Raising a 2-RDM bound without knowing the answer: the valence electrons of BeN⁻ at 2.45 Å

BeN⁻, with its nuclei 2.45 Å apart along z. We keep 8 electrons in 8 localized ROHF/cc-pVDZ orbitals of the triplet, and freeze the other 4. Filled in the mean field: 1 = s(Be), 2 = s(N), 3 = px(N). Half filled: 4 = pz(N), 5 = py(N). Empty: 6 = px(Be), 7 = py(Be), 8 = σ*(Be–N).

H = Σ h_pq E_pq + ½ Σ (pq|rs)(E_pq E_rs − δ_qr E_ps), where E_pq = a_p†a_q + b_p†b_q, and a and b annihilate up and down electrons. Our bounds are for this finite model, defined by these rounded integrals, with h_pq = h_qp, (pq|rs) = (qp|rs) = (rs|pq) and all others zero. Repulsion integrals under 10 were replaced by their mean field. All energies are in millihartree.
h11 = −1569, h22 = −3814, h33 = −3140, h44 = −3170, h55 = −3266, h66 = −1612, h77 = −1536, h88 = −1943, h12 = −57, h14 = 287, h18 = −175, h24 = −7, h28 = 290, h36 = 402, h48 = −484, h57 = 221
(11|11) = 334, (11|22) = 188, (11|33) = 187, (11|44) = 202, (11|55) = 184, (11|66) = 325, (11|77) = 330, (11|88) = 312, (22|22) = 658, (22|33) = 593, (22|44) = 594, (22|55) = 625, (22|66) = 228, (22|77) = 209, (22|88) = 317, (33|33) = 578, (33|44) = 523, (33|55) = 548, (33|66) = 228, (33|77) = 206, (33|88) = 297, (44|44) = 581, (44|55) = 548, (44|66) = 235, (44|77) = 220, (44|88) = 323, (55|55) = 639, (55|66) = 220, (55|77) = 207, (55|88) = 301, (66|66) = 353, (66|77) = 320, (66|88) = 321, (77|77) = 362, (77|88) = 321, (88|88) = 372
(14|14) = 15, (16|16) = 66, (17|17) = 69, (18|18) = 50, (23|23) = 119, (24|24) = 120, (25|25) = 127, (28|28) = 29, (34|34) = 28, (35|35) = 30, (36|36) = 31, (45|45) = 30, (48|48) = 62, (57|57) = 11, (67|67) = 18, (68|68) = 21, (78|78) = 21
(11|14) = 15, (11|18) = −10, (11|24) = −29, (11|36) = 24, (11|48) = −41, (11|57) = 13, (22|12) = 10, (22|14) = −56, (22|18) = 30, (22|24) = 10, (22|28) = −71, (22|36) = −101, (22|48) = 129, (22|57) = −60, (33|14) = −48, (33|18) = 29, (33|24) = 10, (33|28) = −60, (33|36) = −95, (33|48) = 105, (33|57) = −49, (44|14) = −54, (44|18) = 30, (44|24) = 18, (44|28) = −51, (44|36) = −80, (44|48) = 116, (44|57) = −47, (55|14) = −51, (55|18) = 29, (55|24) = 14, (55|28) = −65, (55|36) = −90, (55|48) = 115, (55|57) = −62, (66|18) = 15, (66|24) = −27, (66|36) = 20, (66|48) = −29, (77|18) = 15, (77|24) = −29, (77|36) = 20, (77|48) = −35, (77|57) = 14, (88|14) = −15, (88|18) = 28, (88|24) = −48, (88|28) = −15, (88|48) = −10
(12|24) = −13, (13|16) = 13, (14|18) = −20, (14|36) = 11, (14|48) = −15, (16|68) = 14, (17|78) = 15, (18|24) = −10, (23|26) = −30, (23|38) = −13, (23|68) = 12, (24|28) = 35, (24|36) = −13, (24|48) = 10, (25|27) = −17, (25|58) = −16, (25|78) = 10, (28|36) = 17, (28|48) = −28, (28|57) = 10, (36|48) = −35, (36|57) = 16, (48|57) = −22

We want a good lower bound on the energy E of the lowest triplet, and will compare with a trial state only at the end. The variational 2-RDM (two-electron reduced density matrix) lower bound, or bootstrap, is a semidefinite program. Its unknowns are the one- and two-body moments (expectation values), and it minimizes ⟨H⟩ under conditions that the true state meets. The moments that it finds, the minimizer, need not be those of any state. They can be taken real, and averaged over spin rotations and the changes of orbitals' signs that leave H unchanged. For an open shell, averaging over rotations makes the program smaller but the bound weaker. We start with the sum rules ⟨N⟩ = 8, ⟨E_pq N⟩ = 8⟨E_pq⟩ and ⟨S²⟩ = 2, and with ⟨O†O⟩ ≥ 0 for every O that removes two electrons (the P condition), adds two (Q) or moves one (G). At each step we try further conditions, going on to larger ones, up to a limit, if none gains much. We shortlist them by their results, and from that list keep the cheapest that gains at least nine tenths as much as the best.

For orbital 1, say, α1 = a1†a1, β1 = b1†b1, α1′ = 1 − α1, n1 = E11, m1 = 2 − n1, q1 = n1 − 1, S1 is its spin, and z1, s1 and d1 project on zero, single and double occupation. Numbers are computed in floating point unless they are called proved. Proved bounds are rounded outwards. Unproved energies and gains can be off by 1 in their last digit, as we round them so that they add up. Working uses the printed numbers, an expectation value given without working uses the unrounded moments, and a 0 may be a small number rounded.

Step 1. P, Q and G give −12823.951. We show a few of the moments, rounded, in units of 10⁻⁴.
moment | meaning | minimizer
m3 | holes in px(N) | 6294
q4 | excess electrons in pz(N) | 3535
m1 | holes in s(Be) | 2740
m3q4 | holes in px(N) times excess electrons in pz(N) | 3291
m1n6 | holes in s(Be) times electrons in px(Be) | 2747
m3n6 | holes in px(N) times electrons in px(Be) | 2722
S4·S5 | spin correlation of pz(N) and py(N) | 1360
S3·S5 | spin correlation of px(N) and py(N) | 1099
S3·S4 | spin correlation of px(N) and pz(N) | 743
E71² | a pair from s(Be) to py(Be) | −4010
E61² | a pair from s(Be) to px(Be) | −3862
E81² | a pair from s(Be) to σ*(Be–N) | −2350

Erdahl's T2 condition is ⟨O†O + OO†⟩ ≥ 0 for any sum O of products of a creator followed by two annihilators. The three-body terms cancel. The negative eigenvalues of the whole T2 matrix, over spin orbitals, add up to −53521 in those units, with most weight on products of the orbitals 7†57 (3%), 6†36 (3%), 7†36 (3%) and 8†48 (2%).

To find the numbered tests, we scan thousands of simple inequalities at the minimizer, and pick a few that it breaks, favouring short ones with a large estimated gain.

(1) An odd number of electrons in pz(N) leaves a net spin. With Y = q4 and T = S4 + 2 S8, Y + 2Tz is odd, so its square is at least 1, and averaging over rotations gives 3Y² + 4T² ≥ 3.
⟨Y²⟩ = ⟨1 − s4⟩ = 10000 − 6114 = 3886
⟨T²⟩ = ⟨¾ s4 + 3 s8 + 4 S4·S8⟩ = ¾(6114) + 3(358) + 4(−490) = 3699.5
⟨3Y² + 4T² − 3⟩ = 3(3886) + 4(3699.5) − 30000 = −3544, which is impossible.

(2) The spin of py(Be) can't pair fully with pz(N) and py(N) at once. They have spin j ≤ 1, and its product with a spin ½ is at least −(j + 1)/2. So S7·(S4 + S5) ≥ −s7.
⟨s7 + S4·S7 + S5·S7⟩ = 405 + (−274) + (−593) = −462, which is impossible.

Three sets in braces give the orbitals for each of O's three factors. Doublet or quartet limits O to that spin. We can ask that a few orbitals have a positive reduced density matrix, with only the electron numbers and spins that the other orbitals can complete. Its higher moments are new unknowns, shared with any other condition on those orbitals.
A condition's cost is its number of Lagrange multipliers: one for an equation or inequality, and r(r + 1)/2 for each spin block with r rows, which makes 6304 for P, Q and G. Its least eigenvalue is that of its matrix at the current minimizer, in the moments' units, with a row for each distinct product of operators. Its gain is the rise in the bound when we add it and solve again. A density matrix has a row for each allowed state. Higher moments are chosen to make the least eigenvalue as large as possible, even where kept conditions share them.
To search for good orbitals for a type of condition, we estimate the gains of many choices, solve with up to three of the most promising, and list the best. Other candidates may just take the orbitals of a numbered test. In all we solve with 9 conditions, and list 7.
condition | cost | least eigenvalue | gain
(1) alone | 1 | – | 0.509
density matrix of {4,8} | 15 | −39 | 0.594
density matrix of {4,5,7} | 105 | −17 | 0.794
density matrix of {1,4,8} | 105 | −18 | 2.491
(2) for every choice of orbitals | 168 | – | 1.080
T2 on {4,6,8}†{3,4}{6,8} | 378 | −215 | 1.048
doublet T2 on {5,6,7}†{3,6}{3,5,7} | 561 | −259 | 0.960
We keep the density matrix of {1,4,8}, and the bound rises to −12821.460.

Step 2. From here on we mostly pick moments that have changed a lot, or that a test below depends on.
moment | meaning | last minimizer | minimizer
m3q5 | holes in px(N) times excess electrons in py(N) | 1783 | 2004
S1·S4 | spin correlation of s(Be) and pz(N) | 98 | −2
S4·S8 | spin correlation of pz(N) and σ*(Be–N) | −490 | −347
S5·S7 | spin correlation of py(N) and py(Be) | −593 | −659
E63E48 | electrons from px(N) to px(Be) and from σ*(Be–N) to pz(N) | −1696 | −1536

T1 is like T2, but for products of three annihilators. The negative eigenvalues of T1 add up to −12148, led by 336 (7%), 157 (7%), 167 (6%) and 147 (5%). Those of T2 add up to −46357, led by 7†57 (3%), 6†36 (3%), 7†36 (3%) and 6†57 (2%).

(3) X = m3 − q5, or 3 less the electrons in px(N) and py(N), takes integer values, so X² ≥ X.
⟨X⟩ = ⟨m3 − q5⟩ = 6261 − 1425 = 4836
⟨X²⟩ = ⟨1 + m3 + 2 z3 − s5 − 2 m3q5⟩ = 10000 + 6261 + 2(116) − 8440 − 2(2004) = 4045
⟨½X(X − 1)⟩ = ½(4045) − ½(4836) = −395.5, which is impossible.

(4) W = 2 S5·S7 + S3·S7 vanishes unless py(Be) has an unpaired electron. If only orbital 5 has one too, W ≥ −3/2, and if only 3 has, W ≥ −¾. If both have, W is ¾ in the quartet and −¾ ± ½√3 in the doublets. So, rounding down, W ≥ −(13/8) s7.
⟨(13/8) s7 + 2 S5·S7 + S3·S7⟩ = (13/8)(498) + 2(−659) + (−260) ≈ −769, which is impossible.

Braces limit O to some orbitals.
We solve with 13 conditions, and list 9.
condition | cost | least eigenvalue | gain
(3) alone | 1 | – | 0.288
density matrix of {3,5} | 15 | −49 | 0.288
T2 on {5,7} | 39 | −198 | 0.298
density matrix of {3,5,7} | 105 | −16 | 1.252
T2 on {6,7}†{3,5}{6,7} | 172 | −231 | 1.117
density matrices of {1,3,6} and {2,4,8} | 210 | −27 | 3.730
T1 on {1,3,4,6} | 220 | −428 | 1.111
doublet T2 on {5,6,7}†{3,6}{3,7} | 231 | −246 | 0.819
(4) for every choice of orbitals | 336 | – | 0.932
We keep the density matrices of {1,3,6} and {2,4,8}, and the bound rises to −12817.730.

Step 3.
moment | meaning | last minimizer | minimizer
d7 | py(Be) doubly occupied | 528 | 527
m3 | holes in px(N) | 6261 | 7033
S3·S6 | spin correlation of px(N) and px(Be) | −630 | −382
S5·S7 | spin correlation of py(N) and py(Be) | −659 | −783
E63E48 | electrons from px(N) to px(Be) and from σ*(Be–N) to pz(N) | −1536 | −1286

The negative eigenvalues of T1 add up to −9460, led by 157 (10%), 167 (7%), 147 (6%) and 457 (5%). Those of T2 add up to −36080, led by 7†57 (5%), 7†47 (3%), 5†17 (3%) and 7†37 (2%).

(5) The spin of py(N) can couple to py(Be) only while that holds one electron, and S5·S7 is −¾ in a singlet and ¼ in a triplet. So S5·S7 ≥ −¾ s7.
⟨¾ s7 + S5·S7⟩ = ¾(553) + (−783) ≈ −368, which is impossible.

We solve with 10 conditions, and list 7.
condition | cost | least eigenvalue | gain
(5) alone | 1 | – | 0.497
density matrix of {5,7} | 15 | −62 | 0.807
T2 on {5,7} | 39 | −249 | 0.543
density matrix of {3,5,7} | 105 | −22 | 2.028
T1 on {4,5,7,8} | 220 | −201 | 0.666
density matrices of {1,5,7}, {3,5,7}, {4,5,7} and {5,7,8} | 420 | −22 | 2.694
T2 on {5,7}†{5,7}{1,4,7,8} | 570 | −278 | 1.293
The last addition has raised the gain of the density matrix of {3,5,7} from 1.252 to 2.028. We keep the density matrices of {1,5,7}, {3,5,7}, {4,5,7} and {5,7,8}, and the bound rises to −12815.036.

Step 4.
moment | meaning | last minimizer | minimizer
s4 | pz(N) singly occupied | 5934 | 4939
s5 | py(N) singly occupied | 8307 | 8833
S5·S7 | spin correlation of py(N) and py(Be) | −783 | −411
E52² | a pair from s(N) to py(N) | −107 | −130
E84E57 | electrons from pz(N) to σ*(Be–N) and from py(Be) to py(N) | −858 | −566

The negative eigenvalues of T1 add up to −6142, led by 167 (10%), 458 (5%), 348 (4%) and 158 (4%). Those of T2 add up to −23443, led by 1†15 (4%), 1†14 (3%), 7†57 (3%) and 5†17 (2%).

(6) An orbital that is empty or doubly occupied acts as a spin ½ (Anderson's pseudospin), which adding a pair flips. W = ¼[(n2 − 1)(n5 − 1) − (E25² + E52²)] is a product of the pseudospins of s(N) and py(N). It is ¼ or −¾ if neither is singly occupied, and otherwise 0. So W ≤ ¼(1 − s5).
⟨¼(1 − s5) − W⟩ = ⟨¼ − ¼ q5 − ¼ s5 + ¼ m2q5 + ½ E52²⟩ = 2500 − ¼(1028) − ¼(8833) + ¼(86) + ½(−130) = −8.75, which is impossible.

Three-positivity is ⟨O†O⟩ ≥ 0 for every O with terms of degree one and three, with the three-body moments as new unknowns. The Brillouin conditions are ⟨[H, E_pq]⟩ = 0, which holds in any eigenstate.
We solve with 13 conditions, and list 9.
condition | cost | least eigenvalue | gain
(6) alone | 1 | – | 0.036
Brillouin conditions | 28 | – | 0.054
(6) for every choice of orbitals | 56 | – | 0.036
density matrix of {3,5,7} | 105 | 0.02 | 0.000
T1 on {3,4,6,8} | 220 | −135 | 0.187
density matrices of {1,4,5}, {1,6,8} and {1,7,8} | 315 | −20 | 0.927
density matrix of {1,2,4,8} | 943 | −2.4 | 2.791
three-positivity on {1,4,5} | 1094 | −93 | 0.290
doublet T2 on {1,6,8}†{5,7}{1,4,6,8} | 1176 | −130 | 0.346
The last addition has cut the gain of the density matrix of {3,5,7} from 2.028 to 0.000. We keep the density matrix of {1,2,4,8}, and the bound rises to −12812.245.

Step 5.
moment | meaning | last minimizer | minimizer
m1 | holes in s(Be) | 2301 | 2247
q4 | excess electrons in pz(N) | 4590 | 4783
s4 | pz(N) singly occupied | 4939 | 4638
S5·S6 | spin correlation of py(N) and px(Be) | −82 | −168
E84² | a pair from pz(N) to σ*(Be–N) | −1398 | −1505

The negative eigenvalues of T1 add up to −5479, led by 167 (11%), 336 (5%), 458 (5%) and 348 (4%). Those of T2 add up to −21629, led by 1†15 (3%), 1†14 (3%), 7†57 (3%) and 5†17 (3%).

T2′ extends T2 by letting each of its two squares add its own single annihilators, on any of the same orbitals, to O.
(7) This tests the amplitude for moving an electron from s(Be) to pz(N) with the T2′ operators u = E13a3, v = E43a3, w = E14a4 and x = β4′a4, writing (u,v) for ⟨u†v + vu†⟩.
(u,u) = ⟨½ m1 + z3 − ½ m1m3⟩ = ½(2247) + 96 − ½(2134) = 152.5
(v,v) = ⟨½ − ½ m3 − ½ q4 + z3 + ½ m3q4⟩ = 5000 − ½(7465) − ½(4783) + 96 + ½(4848) = 1396
(w,w) = ⟨½ − ½ q4 − ½ s4 + ½ m1q4⟩ = 5000 − ½(4783) − ½(4638) + ½(791) = 685
(x,x) = ⟨α4β4′ + α4′β4′⟩ = ⟨½ − ½ q4⟩ = 5000 − ½(4783) = 2608.5
(u,v) = ⟨−½ E41 + ½ E41m3⟩ = −½(−1147) + ½(−105) = 521
(u,w) = ⟨½ E43²⟩ = ½(−296) = −148
(u,x) = 0
(v,w) = 0
(v,x) = ⟨−½ E43²⟩ = −½(−296) = 148
(w,x) = ⟨½ E41n4⟩ = ½(−1159) = −579.5
For O = 12u − 4v + 3w + x, (O,O) = 144(152.5) + 16(1396) + 9(685) + 2608.5 − 96(521) + 72(−148) + 24(0) − 24(0) − 8(148) + 6(−579.5) = −12263.5, which is impossible.

We solve with 17 conditions, and list 10.
condition | cost | least eigenvalue | gain
(7) with any coefficients | 10 | −74 | 0.042
density matrix of {1,4,5} | 105 | −15 | 0.446
density matrices of {1,4,5}, {1,6,8} and {1,7,8} | 315 | −15 | 0.989
density matrices of {1,3,4}, {1,4,5}, {1,6,8} and {1,7,8} | 420 | −15 | 1.128
T2 on {1,6,8} | 423 | −57 | 0.112
T1 on {1,4,5,6,7} | 875 | −127 | 0.385
density matrix of {1,6,7,8} | 943 | −2.7 | 2.717
three-positivity on {1,4,5} | 1094 | −66 | 0.258
T1 on {1,4,5,6,7,8} | 2695 | −210 | 1.283
quartet T2 on {1,4,5,6,7,8}†{1,4,5,7,8}{3,4,5,7,8} | 4095 | −179 | 0.743
We keep the density matrix of {1,6,7,8}, and the bound rises to −12809.528.

Step 6.
moment | meaning | last minimizer | minimizer
m3 | holes in px(N) | 7465 | 7133
S1·S5 | spin correlation of s(Be) and py(N) | −89 | −166
S5·S8 | spin correlation of py(N) and σ*(Be–N) | −307 | −178
E41 | an electron from s(Be) to pz(N) | −1147 | −1371
E84 | an electron from pz(N) to σ*(Be–N) | −551 | −635

The negative eigenvalues of T1 add up to −5359, led by 167 (7%), 157 (7%), 348 (5%) and 336 (5%). Those of T2 add up to −17623, led by 1†15 (5%), 1†14 (4%), 7†57 (4%) and 5†17 (3%).

(8) This tests the amplitude for moving an electron from s(Be) to pz(N) with the T2 operators u = b1†a1a5, v = b1†a4a5, w = b4†a1a5 and x = b4†a4a5.
(u,u) = ⟨α1β1′α5 + α1′β1α5′⟩ = ⟨½ m1 − z1 + ⅔ S1·S5⟩ = 241
(v,v) = ⟨β1′α4α5 + β1α4′α5′⟩ = ⟨¼ − ¼ q4 − ¼ q5 + ¼ m1q4 + ¼ m1q5 + ¼ q4q5 + ⅓ S1·S4 + ⅓ S1·S5 + ⅓ S4·S5⟩ = 1764
(w,w) = ⟨α1β4′α5 + α1′β4α5′⟩ = ⟨¼ − ¼ q4 + ¼ q5 + ¼ m1q4 − ¼ m1q5 − ¼ q4q5 + ⅓ S1·S4 + ⅓ S1·S5 + ⅓ S4·S5⟩ = 2069
(x,x) = ⟨α4β4′α5 + α4′β4α5′⟩ = ⟨½ s4 + ⅔ S4·S5⟩ = 3148
(u,v) = ⟨−a4†a1 + a4†a1β1′ + a4†a1α5⟩ = ⟨−⅓ E41 + ½ E41m1 + ⅙ E41q5 − ⅙ E51E45⟩ = 697
(u,w) = ⟨b4†b1α1′ − b4†b1α5⟩ = ⟨−⅓ E41 + ½ E41m1 − ⅓ E41q5 − ⅙ E51E45⟩ = 402
(u,x) = ⟨−a1†b4†b1a4⟩ = ⟨⅔ S1·S4⟩ = −18
(v,w) = ⟨−a4†b4†b1a1⟩ = ⟨−½ E41²⟩ = 3
(v,x) = ⟨b4†b1 − b4†b1α4 − b4†b1α5⟩ = ⟨⅙ E41 − ½ E41n4 − ⅓ E41q5 − ⅙ E51E45⟩ = 373
(w,x) = ⟨−a4†a1β4 + a4†a1α5⟩ = ⟨⅙ E41 − ½ E41n4 + ⅙ E41q5 − ⅙ E51E45⟩ = 668
For O = 10u − 4v − 2w + x, (O,O) = 100(241) + 16(1764) + 4(2069) + 3148 − 80(697) − 40(402) + 20(−18) + 16(3) − 8(373) − 4(668) = −14060, which is impossible.

We solve with 13 conditions, and list 9.
condition | cost | least eigenvalue | gain
(8) alone | 1 | – | 0.160
(8) with any coefficients | 10 | −117 | 0.164
density matrices of {1,3,4}, {1,4,5}, {1,4,6} and {1,4,7} | 420 | −19 | 1.236
T2 on {1,4,5,7} | 2380 | −248 | 0.511
T1 on {1,4,5,6,7,8} | 2695 | −200 | 0.832
T2 on {1,3,4,5,6,7}†{1,7}{1,4,5,6,7} | 5559 | −261 | 0.701
three-positivity on {1,4,5,7} | 5732 | −162 | 1.376
T1 on {1,3,4,5,6,7,8} | 6958 | −324 | 2.677
T2 on {1,3,4,5,6,7}†{1,4,6,7}{1,5,6,7} | 11421 | −286 | 0.922
We keep T1 on {1,3,4,5,6,7,8}, and the bound rises to −12806.851.

We stop here, at our limit of six steps.

How much is still missing? The bound has risen by 17.100, while the sum of T2's negative eigenvalues, in units of 10⁻³, has gone from −5352 to −494. But that sum can't see what T2 itself misses, so a small one doesn't mean a small gap. To know, we need an upper bound.
A configuration lists the number of electrons in each orbital. The upper bound comes from a trial state, here the lowest triplet eigenvector, at −12786.113. Its main configurations, with their weights rounded down, are 22121000 89.3%, 02121020 2.8%, 02121200 2.5%, 22111001 1.7%, 22101002 1.0%, 22011101 0.39%. So the gap was 37.838 and is now 20.738, with 45% of it closed.

These six additions cost 9579. Leaving out each addition in turn would lose 0.000, 0.875, 0.776, 3.188, 2.216 and 2.677. So the density matrix of {1,4,8} could now be dropped. For comparison, P, Q and G would leave 26.759 with all of T1 at a cost of 15792, or 8.274 with all of T2′ at a cost of 164856.

For the member of the multiplet with Sz = S, which S₊ annihilates, instead of the average over rotations, P, Q and G alone would cost 18200 and leave an energy gap of 21.393.

For the conditions that we kept, the Lagrange multipliers write H as a constant plus terms with nonnegative expectation values (a sum-of-squares certificate, too long to print). Rounding them and the trial state, checking in exact arithmetic and rounding the result outwards proves −12806.851 ≤ E ≤ −12786.113.
Evaluating the certificate in the trial state shows where the remaining gap is, rounded so as to add up: 1.298 in P, 1.689 in Q, 10.481 in G, 0.209 in the density matrix of {1,4,8}, 0.592 in the density matrices of {1,3,6} and {2,4,8}, 0.424 in the density matrices of {1,5,7}, {3,5,7}, {4,5,7} and {5,7,8}, 2.115 in the density matrix of {1,2,4,8}, 1.299 in the density matrix of {1,6,7,8} and 2.631 in T1 on {1,3,4,5,6,7,8}.